Onsager's lower bound for Yb¹⁰⁺

The ytterbium ion Yb¹⁰⁺ has 60 electrons and a fixed nucleus, with H = Σᵢ(−½∇ᵢ² − 70/rᵢ) + W (continuum, nonrelativistic, atomic units), where W sums 1/rᵢⱼ over 1770 pairs. Bound its lowest energy E by replacing W with a one-electron potential.

Bounds are rounded outwards (lower ones down, upper ones up). Gaps and percentages come from the printed numbers.

The Hartree–Fock determinant [Kr] 4d¹⁰ 4f¹² 5s² ³H gives E ≤ −13362. Its repulsion, 4716, is a spherical Hartree energy of 4987 less X = 271 for exchange and self-interaction. Dropping W leaves hydrogenic shells with 2, 8, 18 and 32 electrons, so E ≥ −70²(2/2 + 8/8 + 18/18 + 32/32) = −19600.

Smear each electron into a unit cloud ∝ exp(−|x − xᵢ|²/s²). By Newton's theorem two clouds repel by at most 1/rᵢⱼ, and the 60 clouds minus any screening charge σ have positive Coulomb energy, a square that we drop. If σ is a sum of Gaussians with charges q and radii a,

W ≥ Σᵢu(rᵢ) − D,  u(r) = Σq erf(r/√(a² + s²))/r − 1/(√(2π)s),  D = ΣΣqq′/√(π(a² + a′²)).

The electrons are now independent, so E is at least the sum of the 60 lowest levels of −½∇² − 70/r + u, less D. One Gaussian, with q = 48, a = 0.22 and s = 0.064, makes u = 48 erf(r/√0.052496)/r − 1/(0.064√(2π)) and D = 48²/(0.22√(2π)) ≤ 4178.02. Sturm counts bound the levels from below, per electron: 1s² −2220.76, 2s² −394.48, 2p⁶ −391.14, 3s² −94.18, 3p⁶ −89.05, 3d¹⁰ −77.61, 4s² −37.09, 4p⁶ −34.55, 4d¹⁰ −29.37, 5s² −22.80, 4f¹² −21.98, so E ≥ −9960.62 − 4178.02 ≥ −14139.

Mean radii run from 0.022 to 1.2, so let each electron take, at each r, the allowed s that makes u largest. Each row refits the parameters (the first four rows start from the later ones), and its gap is measured from −13362.

Gaussians in σ | total charge | allowed widths | E ≥ | gap | gap/X | seconds
1 | 48 | 0.064 | −14139 | 777 | 2.87 | 0.7
4 | 59.9 | 0.053 | −13879 | 517 | 1.91 | 1
5 | 60.1 | 0.032, 0.11 | −13708 | 346 | 1.28 | 1
5 | 59.99 | 0.025, 0.057, 0.15 | −13662 | 300 | 1.11 | 1
1 | 46.9 | all | −13985 | 623 | 2.30 | 0.3
2 | 57.2 | all | −13656 | 294 | 1.08 | 0.6
3 | 58.8 | all | −13625 | 263 | 0.970 | 2
4 | 59.3 | all | −13623 | 261 | 0.963 | 2
5 | 60 | all | −13622 | 260 | 0.959 | 2

Of the first row's gap, more Gaussians alone remove 33%, free widths alone 20%, and both 67%.

With the single width 0.053, (q, a) = (5.3, 0.064), (16.9, 0.14), (27.6, 0.42), (10.1, 0.88) gives D ≤ 4599.90 and, per electron, the lower bounds 1s² −2174.91, 2s² −369.08, 2p⁶ −360.67, 3s² −91.83, 3p⁶ −85.73, 3d¹⁰ −71.83, 4s² −28.49, 4p⁶ −25.84, 4d¹⁰ −20.51, 5s² −14.54, 4f⁶ −13.66, 5p⁶ −13.66, so E ≥ −9278.46 − 4599.90 ≥ −13879.

The last row's (q, a) = (1.5, 0.02), (5.4, 0.056), (16, 0.15), (30, 0.43), (7.1, 0.86) gives D ≤ 4923.20 (the unrounded sum of self-energies near 44.9, 208, 681, 835, 23.4 and cross terms near 154, 179, 118, 14.0, 609, 422, 50.2, 1189, 147, 250). At a few radii, with one term for each Gaussian and the smeared electron's self-energy last, adding the terms as rounded:

r | best s | u(r) | screened charge 70 − ru
0.01 | 0.014 | 66 + 105 + 120 + 79 + 9 − 28 = 351 | 66.5
0.03 | 0.020 | 43 + 94 + 118 + 79 + 9 − 20 = 323 | 60.3
0.1 | 0.041 | 15.0 + 51.8 + 101.9 + 77.0 + 9.3 − 9.7 = 245.3 | 45.5
0.3 | 0.096 | 5.0 + 18.0 + 52.4 + 66.4 + 8.9 − 4.2 = 146.5 | 26.1
1 | 0.33 | 1.50 + 5.40 + 16.00 + 29.73 + 6.21 − 1.21 = 57.63 | 12.4
3 | 1.3 | 0.50 + 1.80 + 5.33 + 9.98 + 2.35 − 0.31 = 19.65 | 11.1

Its lowest levels, beside those of the bare nucleus:

subshell | electrons | −70²/2n² | level ≥ | running sum
1s | 2 | −2450 | −2115.50 | −4231.00
2s | 2 | −613 | −352.80 | −4936.60
2p | 6 | −613 | −339.07 | −6971.02
3s | 2 | −272 | −85.40 | −7141.82
3p | 6 | −272 | −78.84 | −7614.86
3d | 10 | −272 | −66.28 | −8277.66
4s | 2 | −153 | −22.46 | −8322.58
4p | 6 | −153 | −19.71 | −8440.84
4d | 10 | −153 | −14.62 | −8587.04
5s | 2 | −98.0 | −8.05 | −8603.14
4f | 12 | −153 | −7.94 | −8698.42

So E ≥ −8698.42 − 4923.20 ≥ −13622, and the gap of 260 is 1.9% of the upper bound's size and 5.5% of the repulsion. Deleting each Gaussian in turn, without refitting, costs 51, 302, 1063, 1071 and 30.

Evaluating each step in the determinant splits the gap (uncertified):

source | first row | last row
smearing | 314 | 113
square: clouds about their spherical mean | 204 | 144
square: that mean minus σ | 214 | 1
the rest: orbital relaxation, mesh and rounding | 45 | 2

The hole energy, u minus the potential of σ, stands in for exchange. Per electron:

orbital | ⟨r⟩ | s there | exchange | hole energy | ratio
1s | 0.022 | 0.017 | −24.4 | −37.1 | 1.5
2s | 0.092 | 0.038 | −9.95 | −17.3 | 1.7
2p | 0.078 | 0.034 | −9.87 | −19.2 | 1.9
3s | 0.23 | 0.076 | −4.90 | −8.91 | 1.8
3p | 0.22 | 0.073 | −4.75 | −9.35 | 2.0
3d | 0.20 | 0.067 | −4.57 | −9.82 | 2.1
4s | 0.52 | 0.15 | −2.48 | −4.51 | 1.8
4p | 0.53 | 0.16 | −2.32 | −4.48 | 1.9
4d | 0.56 | 0.16 | −2.02 | −4.28 | 2.1
4f | 0.63 | 0.19 | −1.55 | −3.68 | 2.4
5s | 1.2 | 0.43 | −0.607 | −1.73 | 2.9

Summed over the determinant's electrons, hole energies overshoot exchange by 25, 71, 88, 65 and 2.2 in shells n = 1, 2, 3, 4 and 5. The gap is 36 times the 4f orbital's binding energy, 7.14, far too coarse for ionization energies.